Finite-size gap criteria for a 4-state chain with a matrix-product ground state

On an infinite chain with the states |0⟩, |1⟩, |2⟩, |3⟩, Ω has amplitudes ⋯A(s₁)A(s₂)⋯, where
A(0) = [[0,1,0], [0,0,0], [0,0,0]]
A(1) = [[0,0,1], [1,0,0], [0,0,0]]
A(2) = [[0,0,1], [0,0,0], [0,1,0]]
A(3) = [[0,0,0], [0,1,0], [0,0,0]]
In H = Σhᵢ, each h projects 2 adjacent sites on the kernel of their density matrix in Ω. Bound the bulk gap Δ.

All bounds are rounded outwards (lower ones down, upper ones up). The percentage width comes from the printed bounds.

The nonzero entries of A(s₁)A(s₂) give the 2-site states that occur in Ω:
(1,1): |01⟩
(1,2): |03⟩ + |12⟩ + |22⟩
(2,1): |31⟩
(2,2): |10⟩ + |33⟩
(2,3): |11⟩ + |12⟩
(3,1): |21⟩
(3,2): |23⟩
They span 7 of 16 dimensions. Products of length 3 span all 3×3 matrices and 4 sites have exactly 9 zero-energy states. So on any longer stretch those differ only by their end indices, and Ω is the infinite chain's only one. The range of h is the orthogonal complement, spanned by these orthogonal vectors (squared norms in brackets):
φ₁ = |00⟩ (1); φ₂ = |02⟩ (1); φ₃ = |13⟩ (1); φ₄ = |20⟩ (1); φ₅ = |30⟩ (1); φ₆ = |32⟩ (1)
φ₇ = |03⟩ − |22⟩ (2); φ₈ = |03⟩ + 2|11⟩ − 2|12⟩ + |22⟩ (10)
φ₉ = |10⟩ − |33⟩ (2)

H² is H plus anticommutators, and only those of overlapping terms can be negative. Projectors obey {h₁,h₂} ≥ −c(h₁ + h₂), where c² is the largest eigenvalue x < 1 of h₁h₂. Its distinct blocks with such an x above 0, with the inner products of the unnormalized vectors:
φ₁|3⟩, φ₂|2⟩ against |0⟩φ₇, |0⟩φ₈: [[1,1], [−1,1]]; (5x − 1)(x − 1) = 0; x = 1/5
φ₇|3⟩, φ₈|3⟩ against |1⟩φ₃, |0⟩φ₉: [[0,−1], [2,−1]]; (5x − 1)(2x − 1) = 0; x = 1/2
φ₃|3⟩, φ₇|0⟩, φ₈|0⟩ against |1⟩φ₄, |2⟩φ₄, |0⟩φ₅, |1⟩φ₉: [[0,0,0,−1], [0,−1,1,0], [−2,1,1,2]]; (10x − 3)(x − 1)² = 0; x = 3/10
φ₄|3⟩, φ₇|1⟩, φ₇|2⟩, φ₈|1⟩, φ₈|2⟩, φ₉|3⟩ against |0⟩φ₆, |1⟩φ₇, |2⟩φ₇, |1⟩φ₈, |2⟩φ₈, |3⟩φ₉: [[0,0,1,0,1,0], [0,0,0,0,0,0], [1,0,1,0,−1,0], [0,0,0,4,0,0], [1,2,−1,−6,1,0], [0,1,0,1,0,1]]; (x − 1)(2500x⁴ − 4575x³ + 2684x² − 535x + 16) = 0; x = 0.8648
So c ≤ 0.93: H² ≥ (1 − 2c)H has coefficient −0.86 and fails.

Finite-size criteria. Let εₘ be the least nonzero level of m consecutive terms. Here ε₅ ≥ 0.0611, so for weights wⱼ the translates of (Σwⱼhⱼ)² sum to at least ε₅(Σwⱼ)²H/5, by Cauchy–Schwarz. That sum counts the products of terms n apart with weight qₙ = Σwⱼwⱼ₊ₙ. Compared with q₁H², it lacks only products of commuting terms, which are ≥ 0, and h² = h bounds its excess.
Knabe's flat weights: w = (1, 1, 1, 1, 1), q = (5, 4, 3, 2, 1), so 4H² + H ≥ (5²/5)·0.0611H, which is empty unless ε₅ > 1/5.
Gosset and Mozgunov's j(m + 1 − j): w = (5, 8, 9, 8, 5), q = (259, 224, 154, 80, 25), so 224H² + 35H ≥ (35²/5)·0.0611H, which is empty unless ε₅ > 1/7.

The transfer map E(X) = ΣA(s)XA(s)ᵀ is [[0,1,2], [1,1,0], [0,1,0]] on X₁₁,X₂₂,X₃₃ and [[0,0,1], [0,0,0], [0,1,0]] on X₁₂,X₂₃,X₃₁ (likewise transposed). From x⁶(x − 2)(x² + x + 1) = 0 its top eigenvalue is λ = 2, with left eigenvector L = diag(1, 2, 1) and right R = diag(2, 2, 1). The next in modulus is 1.00e^(±0.67πi), so the correlation length is 1.44.

Upper bound. Superpose, with phases zˣ = e^(ikx), the states in which site x has B in place of A, where B(0) = 0, B(1) = 0, B(2) = 2e₃₂, B(3) = e₂₂ in matrix units eᵢⱼ. A term of H feels only the copies with B under it, and each φ with N ≠ 0 contributes:
φ | N = ⟨φ|BA + zAB⟩ | tr(N†LNR)/‖φ‖²
φ₇ | −ze₁₂ | 1
φ₈ | −ze₁₂ | 1/5
φ₉ | (−1−z)e₂₂ | 4 + 4 cos k
The sum 26/5 + 4 cos k, over λ²tr(LR) = 28, is the energy per site: 4/35 at k = 2π/3. Less their component 4/7 along Ω, copies 0,1,2,3 sites apart overlap by 26/49, −2/49, −9/49, 5/49, and the Fourier sum of all overlaps is the squared norm per site, 50/49. So Δ ≤ 14/125. The single mode Σₓe^(ikx)(Oₓ − ⟨O⟩)Ω with O = |1⟩⟨1| and k = 2π/3 gives 126/365. Optimizing B on 1, 2, 3 sites (27, 108, 432 parameters, 1 s) gives Δ ≤ 0.106, 0.0878, 0.0859 at k = 11π/16, 11π/16, 2π/3.

The lower bounds from each length follow, but no length makes a finite-size criterion positive. A semidefinite program also finds a γ for which H² − γH splits into positive m-term pieces and positive distant products, so Δ ≥ γ.
m | largest matrix | εₘ ≥ | unknowns in the program | γ | seconds
2 | 14 | 0.0700 | 10 | fails (≈ −0.62) | 0.03
3 | 37 | 0.0611 | 134 | fails (≈ −0.0074) | 0.1
4 | 112 | 0.0611 | 1749 | 0.0620 | 3
5 | 402 | 0.0611 | – | not run | 0.5

So 0.0620 ≤ Δ ≤ 0.0859, a width of 28% of the upper bound.

Multiplying A(2) by t and rebuilding h gives these brackets, from γ on 4 terms and B on 2 sites:
t | correlation length | Δ
1/3 | 0.840 | 0.0235 to 0.269
1/2 | 0.727 | 0.0712 to 0.240
1 | 1.44 | 0.0620 to 0.0878
2 | 3.84 | 0 to 0.00585
3 | 7.13 | 0 to 0.000690